The total spin of the ground state of a Heisenberg magnet on a graph of five sites and five bonds

Site i has spin sᵢ and spin vector Sᵢ (ħ = 1). How large can the total spin of a ground state be, and how much does a larger spin cost?
  (a) H = 3S₁·S₂ + 2S₂·S₃ + 2S₂·S₄ + 2S₃·S₄ + 3S₄·S₅, with all spins 1
  (b) H = S₁·S₂ + S₂·S₃ + S₂·S₄ + S₃·S₄ + S₄·S₅, with all spins 1
  (c) H = 4S₁·S₂ + 2S₂·S₃ + S₂·S₄ + 4S₃·S₄ + 4S₄·S₅, with all spins 3/2

(a) First take the state with
  S₃ + S₅ (spin 2) and S₄ coupled to spin 1 up, with scalar product −3 and ⟨S₃ᶻ⟩ = ⟨S₅ᶻ⟩ = 3/4, ⟨S₄ᶻ⟩ = −1/2
  the singlet S₁·S₂ = −2
In a group of sites at its largest spin p, Sᵢ acts as sᵢ/p times the group's spin, and an inner bond gives sᵢsⱼ. The moments follow from a rule: if spins p and q are coupled to total spin S with Sᶻ = S, the first has the mean z component [S(S+1) + p(p+1) − q(q+1)]/(2S + 2). A bond between separate factors of the state gives ⟨Sᵢᶻ⟩⟨Sⱼᶻ⟩. This gives ⟨H⟩ = 3·(−2) + 2·(−3/2) + 3·(−3/2) = −27/2 = −13.5.

If the spins of two groups of sites add up to p ≥ q, the scalar product of their spin vectors is at least −q(p + 1). Over all pairs of a group with total spin S, Σ Sᵢ·Sⱼ = [S(S+1) − Σ sᵢ(sᵢ+1)]/2. Two groups of sites whose spins add up to p and q have, at total spin S, a scalar product of at least [S(S+1) − p(p+1) − q(q+1)]/2. When a block's field μ equals one of its allowed values of S, S(S+1)/2 − μS is least there. A multiplet of spin 3 or more has a member with Σᵢ Sᵢᶻ ≥ 3. On it, write H as the sum of the left sides in
  (8/7)(−S₁ᶻ) ≥ −8/7
  (8/7)(−S₅ᶻ) ≥ −8/7
  (12/7)[S₁·S₂ − (S₁ + S₂)ᶻ] ≥ (12/7)[(2 − 2·2)/2 − 1] = −24/7
  (12/7)[S₄·S₅ − (S₄ + S₅)ᶻ] ≥ −24/7
  (6/7)[S₂·(S₁ + S₃) − 2(S₁ + S₂ + S₃)ᶻ] ≥ (6/7)[(6 − 2 − 6)/2 − 4] = −30/7
  (3/7)S₂·(S₁ + S₄) ≥ −(3/7)·1·3 = −9/7
  (3/7)S₄·(S₂ + S₅) ≥ −9/7
  (6/7)[S₄·(S₃ + S₅) − 2(S₃ + S₄ + S₅)ᶻ] ≥ −30/7
  (8/7)[S₂·S₃ + S₂·S₄ + S₃·S₄ − (S₂ + S₃ + S₄)ᶻ] ≥ (8/7)[(2 − 3·2)/2 − 1] = −24/7
  (32/7)Σᵢ Sᵢᶻ ≥ 96/7
The shared terms add up: −8/7 − 12/7 − (6/7)·2 + 32/7 = 0 for S₁ᶻ, S₅ᶻ; 12/7 + 6/7 + 3/7 = 3 for S₁·S₂; −12/7 − (6/7)·2 − 8/7 + 32/7 = 0 for S₂ᶻ, S₄ᶻ; 12/7 + 3/7 + 6/7 = 3 for S₄·S₅; 6/7 + 8/7 = 2 for S₂·S₃, S₃·S₄; −(6/7)·2 − (6/7)·2 − 8/7 + 32/7 = 0 for S₃ᶻ; 3/7 + 3/7 + 8/7 = 2 for S₂·S₄. So its energy is at least −10.

Every ground state therefore has spin at most 2, and reaching spin 3 costs at least −10 + 27/2 = 7/2 = 3.5. Numerically (uncertified) the two energies are −14.437 and −6.186, so that is 42% of the true cost.

(b) First take the state with
  S₃ + S₅ (spin 2) and S₄ coupled to spin 1 up, with scalar product −3 and ⟨S₃ᶻ⟩ = ⟨S₅ᶻ⟩ = 3/4, ⟨S₄ᶻ⟩ = −1/2
  the singlet S₁·S₂ = −2
This gives ⟨H⟩ = −2 − 3/2 − 3/2 = −5.

A multiplet of spin 3 or more has a member with Σᵢ Sᵢᶻ ≥ 3. On it, write H as the sum of the left sides in
  (5/7)(−S₁ᶻ) ≥ −5/7
  (5/7)(−S₅ᶻ) ≥ −5/7
  (4/7)[S₁·S₂ − (S₁ + S₂)ᶻ] ≥ (4/7)[(2 − 2·2)/2 − 1] = −8/7
  (4/7)[S₄·S₅ − (S₄ + S₅)ᶻ] ≥ −8/7
  (2/7)[S₂·(S₁ + S₃) − 2(S₁ + S₂ + S₃)ᶻ] ≥ (2/7)[(6 − 2 − 6)/2 − 4] = −10/7
  (1/7)S₂·(S₁ + S₄) ≥ −(1/7)·1·3 = −3/7
  (1/7)S₄·(S₂ + S₅) ≥ −3/7
  (2/7)[S₄·(S₃ + S₅) − 2(S₃ + S₄ + S₅)ᶻ] ≥ −10/7
  (5/7)[S₂·S₃ + S₂·S₄ + S₃·S₄ − (S₂ + S₃ + S₄)ᶻ] ≥ (5/7)[(2 − 3·2)/2 − 1] = −15/7
  (13/7)Σᵢ Sᵢᶻ ≥ 39/7
Here −5/7 − 4/7 − (2/7)·2 + 13/7 = 0 for S₁ᶻ, S₅ᶻ; 4/7 + 2/7 + 1/7 = 1 for S₁·S₂; −4/7 − (2/7)·2 − 5/7 + 13/7 = 0 for S₂ᶻ, S₄ᶻ; 4/7 + 1/7 + 2/7 = 1 for S₄·S₅; 2/7 + 5/7 = 1 for S₂·S₃, S₃·S₄; −(2/7)·2 − (2/7)·2 − 5/7 + 13/7 = 0 for S₃ᶻ; 1/7 + 1/7 + 5/7 = 1 for S₂·S₄. So its energy is at least −4.

Every ground state therefore has spin at most 2, and reaching spin 3 costs at least −4 + 5 = 1. Numerically the two energies are −5.456 and −2.529, so that is 34% of the true cost.

(c) First take the state with
  S₃ + S₅ (spin 3) and S₄ coupled to spin 3/2 up, with scalar product −6 and ⟨S₃ᶻ⟩ = ⟨S₅ᶻ⟩ = 6/5, ⟨S₄ᶻ⟩ = −9/10
  the singlet S₁·S₂ = −15/4
This gives ⟨H⟩ = 4·(−15/4) + 4·(−3) + 4·(−3) = −39.

A multiplet of spin 7/2 or more has a member with Σᵢ Sᵢᶻ ≥ 7/2. On it, write H as the sum of the left sides in
  (10/3)[S₁·S₂ − 2(S₁ + S₂)ᶻ] ≥ (10/3)[(6 − 2·(15/4))/2 − 4] = −95/6
  S₄·S₅ − (S₄ + S₅)ᶻ ≥ (2 − 2·(15/4))/2 − 1 = −15/4
  (1/3)[S₄·S₅ − 2(S₄ + S₅)ᶻ] ≥ (1/3)[(6 − 2·(15/4))/2 − 4] = −19/12
  (2/3)[S₂·(S₁ + S₃) − (5/2)(S₁ + S₂ + S₃)ᶻ] ≥ (2/3)[(35/4 − 15/4 − 12)/2 − 25/4] = −13/2
  (1/3)S₃·(S₂ + S₄) ≥ −(1/3)·(3/2)·4 = −2
  (8/3)[S₄·(S₃ + S₅) − (5/2)(S₃ + S₄ + S₅)ᶻ] ≥ (8/3)[(35/4 − 15/4 − 12)/2 − 25/4] = −26
  S₂·S₃ + S₂·S₄ + S₃·S₄ ≥ (3/4 − 3·(15/4))/2 = −21/4
  (25/3)Σᵢ Sᵢᶻ ≥ 175/6
Here 10/3 + 2/3 = 4 for S₁·S₂; −(10/3)·2 − (2/3)·(5/2) + 25/3 = 0 for S₁ᶻ, S₂ᶻ; 1 + 1/3 + 8/3 = 4 for S₄·S₅; −1 − (1/3)·2 − (8/3)·(5/2) + 25/3 = 0 for S₄ᶻ, S₅ᶻ; 2/3 + 1/3 + 1 = 2 for S₂·S₃; −(2/3)·(5/2) − (8/3)·(5/2) + 25/3 = 0 for S₃ᶻ; 1/3 + 8/3 + 1 = 4 for S₃·S₄. So its energy is at least −127/4 = −31.75.

Every ground state therefore has spin at most 5/2, and reaching spin 7/2 costs at least −127/4 + 39 = 29/4 = 7.25. Numerically the two energies are −40.473 and −25.854, so that is 50% of the true cost.